Two-electron density-matrix bounds for HNB, (9e, 9o)

The model geometry is linear, with these bond lengths in Å: B–N 1.24; N–H 1.00. H is the Coulomb Hamiltonian of 9 electrons in the 9 natural orbitals of a ²A₁ CASSCF/def2-SVP solution, with 2 inner orbitals (2 a₁) kept full. This finite model is defined by its integrals in double precision, and its lower bounds say nothing about the continuum.

Orbitals (C2v labels; main atomic weights):
1 (a₁): σ(B–N); N 2s 56%, B 2s 16%
2 (a₁): σ(N–H); N 2p 59%, H 1s 30%
3 (b₁), 4 (b₂): π(B–N); N 2p 70%, B 2p 30%
5 (a₁): σ on B; B 2s 53%, B 2p 45%
6 (b₁), 7 (b₂): π*(B–N); B 2p 63%, N 2p 28%
8 (a₁): σ*(N–H); H 1s 53%, N 2s 26%
9 (a₁): σ*(B–N); B 2p 30%, B 2s 23%, N 2p 21%

The determinant Φ with occupations |222210000⟩ and unpaired spins up lies at −79.5823 hartree. E is H's lowest doublet eigenvalue, in millihartree (mEh) from there, and −E will be called the correlation energy. How closely does each positivity condition bound E, and what does it forbid?

Energy bounds are rounded outwards (lower ones down, upper ones up). The gaps and percentages that follow come from the printed numbers, and are rounded down where marked ≥.

⟨H⟩ is linear in the one- and two-electron density matrices (the moments), so its minimum under conditions that every state obeys is a lower bound, here certified in interval arithmetic. The minimizing moments are called the optimum. With annihilators a, occupations n = a†a and their total N, ⟨B†B⟩ ≥ 0 for any linear combination B of monomials aa (D), a†a† (Q) or a†a (G). For aaa (T1) or a†aa (T2), the three-electron terms cancel in ⟨B†B + BB†⟩ ≥ 0. With S_z = S = 1/2, the sum rules are ⟨X(N↑ − 5)⟩ = ⟨X(N↓ − 4)⟩ = ⟨XS₊⟩ = 0 for X = 1 or a†a. They fix 10 ↑↑, 20 ↑↓ and 6 ↓↓ electron pairs, and 6, 20 and 10 hole pairs. The 1,455 distinct moments fill blocks of these sizes.
operators | A₁ | A₂ | B₁ | B₂
D, Q, ΔS_z = 0 | 33 | 8 | 20 | 20
D, Q, ΔS_z = ±1 | 12 | 4 | 10 | 10
G, ΔS_z = 0 | 66 | 16 | 40 | 40
G, ΔS_z = ±1 | 33 | 8 | 20 | 20
T1, ΔS_z = ±1/2 | 100 | 60 | 82 | 82
T1, ΔS_z = ±3/2 | 20 | 20 | 22 | 22
T2, ΔS_z = ±1/2 | 345 | 180 | 264 | 264
T2, ΔS_z = ±3/2 | 100 | 60 | 82 | 82

H couples Φ by V = 225 mEh to a function with occupations |221111100⟩ that lies Δ = 1337 above it, so those two alone reach about Δ/2 − √(V² + Δ²/4) = −37. Full CI (2,308 ²A₁ functions) gives a state Ψ with the leading weights |222210000⟩ 0.930, |221111100⟩ 0.013, |220212000⟩ 0.010, |222010200⟩ 0.010, |202210020⟩ 0.0041, |221211000⟩ 0.0031 and occupations 1.983, 1.978, 1.950, 1.950, 1.001, 0.050, 0.050, 0.021, 0.016. Ψ proves E ≤ −134.695 and is numerically exact, so a lower bound's gap to that is its own slack. Among cheaper upper bounds, CISD (139 functions) gives −125.4, CISDT (571 functions) gives −126.3 and CISDTQ (1,345 functions) gives −134.40, with excitations counted by orbital occupations.

In the ladder, Pauli caps each spin orbital at one electron. An eigenvalue is the least value of a condition's mean square over B with coefficients of norm 1, and the last column has those below −10⁻⁵ of the next two conditions, at each optimum.
conditions | E ≥ | gap | gap over −E | seconds | eigenvalues
D | −5972 | 5837.305 | 4334% | 1.6 | Q −3.3, G −15
D+Pauli | −3927 | 3792.305 | 2815% | 1.5 | Q −1.0, G −5.9
DQ | −1241 | 1106.305 | 821% | 1.9 | G −2.2, T1 −0.40
DG | −158.0 | 23.305 | 17% | 1.7 | Q −0.041, T1 −0.038
DQG | −150.99 | 16.295 | 12% | 2.1 | T1 −0.0083, T2 −0.011
DQG+T1 | −141.16 | 6.465 | 4.8% | 5.5 | T2 −0.0024
DQG+T2 | −135.396 | 0.701 | 0.52% | 32 | –
DQG+T1+T2 | −135.396 | 0.701 | 0.52% | 32 | –

D alone lets orbital 2 [σ(N–H)] hold 4.25 electrons, and Pauli closes 35% of the D gap.

The D+Pauli optimum violates Q, for example on orbitals 1 [σ(B–N)] and 5 [σ on B]. For B = a†₁↑a†₅↑, B†B = (1−n₁↑)(1−n₅↑) = 1 − n₁↑ − n₅↑ + n₁↑n₅↑ has the rounded mean 0.000 in Ψ, but −0.975 in that optimum. In all, Q closes 71% of the D+Pauli gap. Imposing this inequality alone gives E ≥ −3869, or 2.2% of the gain from Q. All of Q on these 2 orbitals gives E ≥ −3662, or 9.9% of that gain.

The DQ optimum violates G, for example on orbitals 3 [π(B–N)] and 6 [π*(B–N)]. Take B₁ = a†₆↓a₃↓ and B₂ = a†₃↑a₆↑.
rounded mean of | Ψ | DQ
B₁†B₁ = n₃↓(1−n₆↓) = n₃↓ − n₃↓n₆↓ | 0.972 | 0.462
B₂†B₂ = (1−n₃↑)n₆↑ = n₆↑ − n₃↑n₆↑ | 0.022 | −0.007
B₁†B₂ = a†₃↓a₆↓a†₃↑a₆↑ = a†₃↑a†₃↓a₆↓a₆↑ | −0.103 | −0.454
The last column's −0.007 for B₂ is already impossible, and the cross term makes it worse. For B = B₁ + B₂, ⟨B†B⟩ = 0.462 − 0.007 − 2×0.454 = −0.453, against 0.788 in Ψ. In all, G closes 99% of the DQ gap. Imposing this 2×2 block alone gives E ≥ −1238, or 0.3% of the gain from G. All of G on these 2 orbitals gives E ≥ −1235, or 0.6% of that gain.

The DG optimum violates Q, for example on orbitals 3 [π(B–N)] and 6 [π*(B–N)]. Take B₁ = a†₆↑a†₆↓ and B₂ = a†₃↑a†₃↓.
rounded mean of | Ψ | DG
B₁†B₁ = (1−n₆↑)(1−n₆↓) = 1 − n₆↑ − n₆↓ + n₆↑n₆↓ | 0.962 | 0.960
B₂†B₂ = (1−n₃↑)(1−n₃↓) = 1 − n₃↑ − n₃↓ + n₃↑n₃↓ | 0.012 | 0.009
B₁†B₂ = a₆↓a₆↑a†₃↑a†₃↓ = a†₃↑a†₃↓a₆↓a₆↑ | −0.103 | −0.114
In the last column the cross term's size exceeds the Cauchy–Schwarz limit √(0.960×0.009) = 0.093. For B = B₁ + 7B₂, ⟨B†B⟩ = 0.960 + 49×0.009 − 14×0.114 = −0.195, against 0.108 in Ψ. In all, Q closes 30% of the DG gap. Imposing this 2×2 block alone gains next to nothing. All of Q on these 2 orbitals gains next to nothing.

The DQG optimum violates T1, for example on orbitals 5 [σ on B] and 6 [π*(B–N)]. For B = a₆↓a₅↓a₅↑ (braces are anticommutators), {B†, B} = n₅↑n₅↓n₆↓ + (1−n₅↑)(1−n₅↓)(1−n₆↓) = 1 − n₅↑ − n₅↓ − n₆↓ + n₅↑n₅↓ + n₅↑n₆↓ + n₅↓n₆↓ has the mean 0.001 in Ψ, but −0.003 in that optimum. In all, T1 closes 60% of the DQG gap. Imposing this inequality alone gives E ≥ −150.96, or 0.3% of the gain from T1. All of T1 on these 2 orbitals gives E ≥ −150.95, or 0.4% of that gain.

The DQG optimum violates T2, for example on orbitals 3, 4 [π(B–N)], 5 [σ on B] and 6, 7 [π*(B–N)]. Take B₁ = a†₆↓a₅↑a₄↑ and B₂ = a†₃↓a₇↑a₅↑.
rounded mean of | Ψ | DQG
{B₁†, B₁} = n₄↑n₅↑(1−n₆↓) + (1−n₄↑)(1−n₅↑)n₆↓ = n₆↓ + n₄↑n₅↑ − n₄↑n₆↓ − n₅↑n₆↓ | 0.9532 | 0.9529
{B₂†, B₂} = (1−n₃↓)n₅↑n₇↑ + n₃↓(1−n₅↑)(1−n₇↑) | 0.0062 | 0.0024
{B₁†, B₂} = [n₅↑ + (1−n₅↑)]a†₃↓a†₄↑a₇↑a₆↓ = a†₃↓a†₄↑a₇↑a₆↓ | −0.0677 | −0.0749
In the last column the cross term's size exceeds the Cauchy–Schwarz limit √(0.9529×0.0024) = 0.0478. For B = B₁ + 9B₂, ⟨B†B + BB†⟩ = 0.9529 + 81×0.0024 − 18×0.0749 = −0.2009, against 0.2368 in Ψ. In all, T2 closes 96% of the DQG gap. Imposing this 2×2 block alone gains next to nothing. All of T2 on these 5 orbitals gives E ≥ −150.49, or 3.2% of the gain from T2.

T2 closes 89% of the DQG+T1 gap. Its eigenvalue −0.0024 at that optimum belongs to B = 0.26 a†₃↓a₆↓a₁↓ + 0.26 a†₄↓a₇↓a₁↓ − 0.23 a†₆↓a₈↓a₃↓ − 0.23 a†₇↓a₈↓a₄↓ + 0.19 a†₂↓a₈↓a₁↓ + …

The optima's moments, here and above, are uncertified. In this selection, n with no arrow counts both spins, and S is an orbital's spin.
rounded mean of | Ψ | DQG+T1+T2 | DQG+T1 | DQG | DQ
n₁ | 1.983 | 1.983 | 1.982 | 1.978 | 1.577
n₂ | 1.978 | 1.978 | 1.976 | 1.974 | 1.454
n₃, n₄ | 1.950 | 1.949 | 1.943 | 1.938 | 1.464
n₅ | 1.001 | 1.001 | 1.005 | 1.008 | 1.034
n₆, n₇ | 0.050 | 0.051 | 0.054 | 0.059 | 0.536
n₈ | 0.021 | 0.022 | 0.025 | 0.027 | 0.540
n₉ | 0.016 | 0.016 | 0.017 | 0.019 | 0.395
a†₆↑a†₆↓a₃↓a₃↑ | −0.103 | −0.103 | −0.104 | −0.104 | −0.454
a†₈↑a†₈↓a₂↓a₂↑ | −0.066 | −0.066 | −0.070 | −0.089 | −0.102
a†₉↑a†₉↓a₁↓a₁↑ | −0.025 | −0.025 | −0.031 | −0.044 | −0.096
S₃·S₆ | −0.012 | −0.011 | −0.012 | −0.011 | 0.207
S₃·S₄ | −0.005 | −0.005 | −0.006 | −0.008 | 0.004

So −135.396 ≤ E ≤ −134.695. CISD provably holds at least 125.4/150.99 ≥ 83.0% of the correlation energy by DQG, and 125.4/135.396 ≥ 92.6% by DQG+T1+T2.